Weighted cluster bounds for the Hubbard model on a chain with triangles, pentagons and three sites per cell at n = 1

Spin-½ electrons move on an infinite one-dimensional lattice with sites A, B and C in each cell. Each cell's bonds, with the far end's cell offset in brackets, are of four types:
  α: A–B, A–B(1)
  β: B–C
  γ: A–A(1)
  δ: C–C(1)
Coordination numbers are 4 for A, and 3 for B and C.

  H = −Σ_bonds t T_ij + Σ_sites U d_i,

with T_ij = Σ_σ (c†_iσ c_jσ + h.c.), n_i = n_i↑ + n_i↓ and d_i = n_i↑ n_i↓. Here t = 1 and U = 3. There is n = 1 electron per site, and e is the ground-state energy per site. How well do clusters of 2 to 8 sites, and stars, bound e from below?

Bounds are rounded outwards (lower ones down, upper ones up), and levels are rounded down unless marked “about”. Unless stated otherwise, gaps and percentages come from the printed numbers.

Single bonds. Sharing each site's terms equally among its bonds writes H − μ Σ n_i, with μ = 1, as a sum of two-site operators h.
  α, 2 per cell (1 = A, 2 = B): h = −T_12 + 0.75 d_1 + d_2 − 0.25 n_1 − (1/3) n_2. With N = 0 to 4 electrons the lowest levels are 0, −7/24 − (1/24)√577 ≥ −1.2926, −2.1935, −(1/12)√145 ≥ −1.0035 and 7/12.
  β, 1 per cell (1 = B, 2 = C): h = −T_12 + (d_1 + d_2) − (1/3)(n_1 + n_2). The levels are 0, −4/3, −1/6 − 0.5√17 ≥ −2.2283, −1 and 2/3.
  γ, 1 per cell (1 = A, 2 = A): h = −T_12 + 0.75(d_1 + d_2) − 0.25(n_1 + n_2). The levels are 0, −1.25, −0.125 − 0.125√265 ≥ −2.1599, −1 and 0.5.
  δ, 1 per cell (1 = C, 2 = C): the same h as β.
A cell has ⟨Σ n_i⟩ = 3, so e ≥ [2 × (−2.1935) − 2.2283 − 2.1599 − 2.2283 + 1 × 3]/3 ≥ −2.6679.

Stars. Give each site its own terms, with μ = 1.5, and half of each of its bonds. Its neighbours then enter through a single orbital 2, with hopping ½√(Σt²).
  A: Σt² = 4 × 1², so h = −T_12 + 3 d_1 − 1.5 n_1, with lowest levels 0, −2, −0.75 − 0.25√73 ≥ −2.8861, −2 and 0 for N = 0 to 4.
  B: Σt² = 3 × 1², so h = −√0.75 T_12 + 3 d_1 − 1.5 n_1, with lowest levels 0, −0.75 − 0.25√21 ≥ −1.8957, −0.75 − 0.25√57 ≥ −2.6375, −0.75 − 0.25√21 ≥ −1.8957 and 0 for N = 0 to 4.
  C: Σt² = 3 × 1², so h = −√0.75 T_12 + 3 d_1 − 1.5 n_1, with lowest levels 0, −0.75 − 0.25√21 ≥ −1.8957, −0.75 − 0.25√57 ≥ −2.6375, −0.75 − 0.25√21 ≥ −1.8957 and 0 for N = 0 to 4.
So e ≥ [−2.8861 − 2.6375 − 2.6375 + 1.5 × 3]/3 ≥ −1.2204.

Upper bounds come from trial states. Uncorrelated sites, filled at random so as to minimize just the on-site terms, have energy 0. A Hartree–Fock state in a doubled cell (local spins up to 0.16, hardly any net spin) gives e ≤ −0.8924. Matrix-product states of bond dimension 16, 40 and 100 give e ≤ −0.9606, −0.9846 and −0.9930. A gap is the distance from a lower bound to −0.9930, relative to the energy 0.9930 gained over the uncorrelated sites.

Anderson's clusters. Averaging a ground state over the lattice's symmetries keeps its energy and gives equivalent terms equal means. So if a cluster operator h has the same total coefficient, for each type of term, as one cell of H − μ Σ n_i, then 3e − 3μ = ⟨h⟩, which is at least the lowest level λ of h over all sectors of particle number and Sᶻ. Each bound has its own best μ, and a cluster's means refer to a mixture of the lowest states of h with the right density. Several clusters (I, II, …) may share h, and then their λ add. In equal sharing, each of them counts once for every symmetric copy that it has per cell. The table gives the lower bound on e when each total is shared equally, and when the shares are optimized. Sites are named by position, so B1 is site B of cell 1.
row | sites | shape | bonds | largest sector | equal weights | optimized | gap | seconds
(a) | A0 A1 B1; B0 C0 C1 | triangle; path | 2α 1γ; 1β 1δ | 9 | −1.5230 | −1.4070 | 42% | 0.2
(b) | A0 A1 B1 C1; A0 B0 C0 C1 | triangle, one dangling site; path | 2α 1β 1γ; 1α 1β 1δ | 36 | −1.7758 | −1.3982 | 41% | 0.3
(c) | A0 A1 B1 C1; C0 B1 C1 C2 | triangle, one dangling site; star | 2α 1β 1γ; 1β 2δ | 36 | −1.3617 | −1.2704 | 28% | 0.3
(d) | A0 C0 A1 B1 C1 | triangle, two dangling sites | 2α 1β 1γ 1δ | 100 | −1.3344 | −1.3242 | 33% | 0.1
(e) | A0 B0 C0 A1 B1 C1 | triangle, 5-ring | 3α 2β 1γ 1δ | 400 | −1.3789 | −1.3063 | 32% | 0.7
(f) | A0 C0 A1 B1 C1 C2 | triangle, three dangling sites | 2α 1β 1γ 2δ | 400 | −1.2506 | −1.1987 | 21% | 0.4
(g) | A0 A1 B1 C1 A2 B2 C2 | two triangles, 5-ring | 4α 2β 2γ 1δ | 1225 | −1.2351 | −1.2146 | 22% | 0.9
(h) | A0 B0 C0 A1 B1 C1 B2 C2 | triangle, two 5-rings | 4α 3β 1γ 2δ | 4900 | −1.2317 | −1.1590 | 17% | 9
With equal weights (b) and (e) each lose to some smaller cluster. Optimized, (f) with 6 sites beats every equal-weight row. At equal size, optimized (f) beats (e) despite having fewer bonds.

Number the sites as listed, from 1. Row (a) has bonds α 13 23, γ 12 in I and β 12, δ 23 in II. Its optimized weights, at μ = 2.51, round to
  h on I = −2(T_13 + T_23)/2 − T_12 + 3(d_1 + d_2)/2 + 1.68 d_3 − 2.51(n_1 + n_2)/2 − 1.66 n_3.
  h on II = −T_12 − T_23 + 1.32 d_1 + 2.34 d_2 + 0.66 d_3 − 0.85 n_1 − 1.93 n_2 − 0.58 n_3.
With 0, 1, 2, … electrons the lowest levels are about 0.00, −3.40, −6.356, −6.356, −6.00, −4.91, −3.66 on I; 0.00, −2.86, −4.88, −5.394, −5.395, −4.17, −2.40 on II. The proved minima give e ≥ [−6.3564 − 5.3955 + 2.51 × 3]/3 = −1.4073. A separate certificate, not shown, has less rounded coefficients, and its own minima over all particle numbers give −1.4070.

Row (b) has bonds α 13 23, β 34, γ 12 in I and α 12, β 23, δ 34 in II. Its optimized weights, at μ = 2.38, round to
  h on I = −2(T_13 + T_23)/2 − 0.17 T_34 − T_12 + 3(d_1 + d_2)/2 + 2.13 d_3 + 0.04 d_4 − 2.38(n_1 + n_2)/2 − 1.84 n_3 + 0.06 n_4.
  h on II = −0.83 T_23 − T_34 + 0.87 d_2 + 2.27 d_3 + 0.69 d_4 − 0.54 n_2 − 1.81 n_3 − 0.63 n_4.
The levels are about 0.00, −3.44, −6.37, −6.470, −6.471, −6.22, −5.77, −4.46, −3.15 on I; 0.00, −2.64, −4.44, −4.866, −4.866, −4.866, −4.860, −3.76, −2.13 on II. The proved minima give e ≥ [−6.4707 − 4.8657 + 2.38 × 3]/3 = −1.3988. A separate certificate with less rounded coefficients gives −1.3982.

Row (c) has bonds α 13 23, β 34, γ 12 in I and β 23, δ 13 34 in II. Its optimized weights, at μ = 2.14, round to
  h on I = −2(T_13 + T_23)/2 − 0.29 T_34 − T_12 + 3(d_1 + d_2)/2 + 2.61 d_3 + 0.21 d_4 − 2.14(n_1 + n_2)/2 − 1.85 n_3 + 0.03 n_4.
  h on II = −0.71 T_23 − (T_13 + T_34)/2 + 0.39 d_2 + 0.09(d_1 + d_4)/2 + 2.7 d_3 − 0.29 n_2 − 0.08(n_1 + n_4)/2 − 2.09 n_3.
The levels are about 0.00, −3.39, −6.20, −6.341, −6.342, −5.85, −5.23, −3.80, −2.10 on I; 0.00, −2.52, −3.73, −3.853, −3.888, −3.892, −3.893, −3.11, −1.74 on II. The proved minima give e ≥ [−6.3416 − 3.8928 + 2.14 × 3]/3 ≥ −1.2715. A separate certificate with less rounded coefficients gives −1.2704.

Row (f) has bonds α 14 34, β 45, γ 13, δ 25 56. In its certificate, at μ = 2.35, h is the sum over rows of the coefficient times the average of the operators.
operators | equal share | mean at equal shares (uncertified) | optimized coefficient, rounded
d_i on C, total 3:
  d_2, d_6 | 2/3 | 0.09 | 0.14
  d_5 | 1/3 | 0.26 | 2.86
n_i on C, total −2.35:
  n_2, n_6 | 2/3 | 1.05 | −0.12
  n_5 | 1/3 | 1.11 | −2.23
The terms that leave no choice add −2(T_14 + T_34)/2 − T_45 − T_13 − (T_25 + T_56)/2 + 3(d_1 + d_3)/2 + 3 d_4 − 2.35(n_1 + n_3)/2 − 2.35 n_4.
The levels are about 0.00, −4.03, −7.41, −9.48, −10.57, −10.625, −10.646, −10.644, −10.49, −9.93, −8.68, −7.24, −5.10. The proved minimum gives e ≥ [−10.6464 + 2.35 × 3]/3 = −1.1988. A separate certificate with less rounded coefficients gives −1.1987. Equal weights let ⟨d_5⟩ exceed ⟨d_2⟩ by 0.17, and the optimum brings both to about 0.27.

Reweighting (f) gains 0.0519, or 20% of its gap at equal weights. By the unrounded bounds of separate runs, reweighting only d_i gives 25% of that gain and only n_i gives 2%.

The gap 0.2057 of (f) splits among the terms of H by the difference of their uncertified means:
term | coefficient per site | mean in the bound | in the best trial state | part of the gap
T_ij on α bonds | −2/3 | 0.814 | 0.905 | −0.061
T_ij on β bonds | −1/3 | 1.191 | 1.064 | 0.042
T_ij on γ bonds | −1/3 | 1.561 | 0.830 | 0.244
T_ij on δ bonds | −1/3 | 0.884 | 0.894 | −0.003
d_i on A | 1 | 0.114 | 0.149 | 0.035
d_i on B | 1 | 0.175 | 0.195 | 0.020
d_i on C | 1 | 0.267 | 0.196 | −0.071

Result: −1.1590 ≤ e ≤ −0.9930, a gap of 17%. The lower bound comes from row (h), by a separate certificate that is not shown. The best mean-field energy found, −0.8924, is too high by 0.1006 to 0.2666.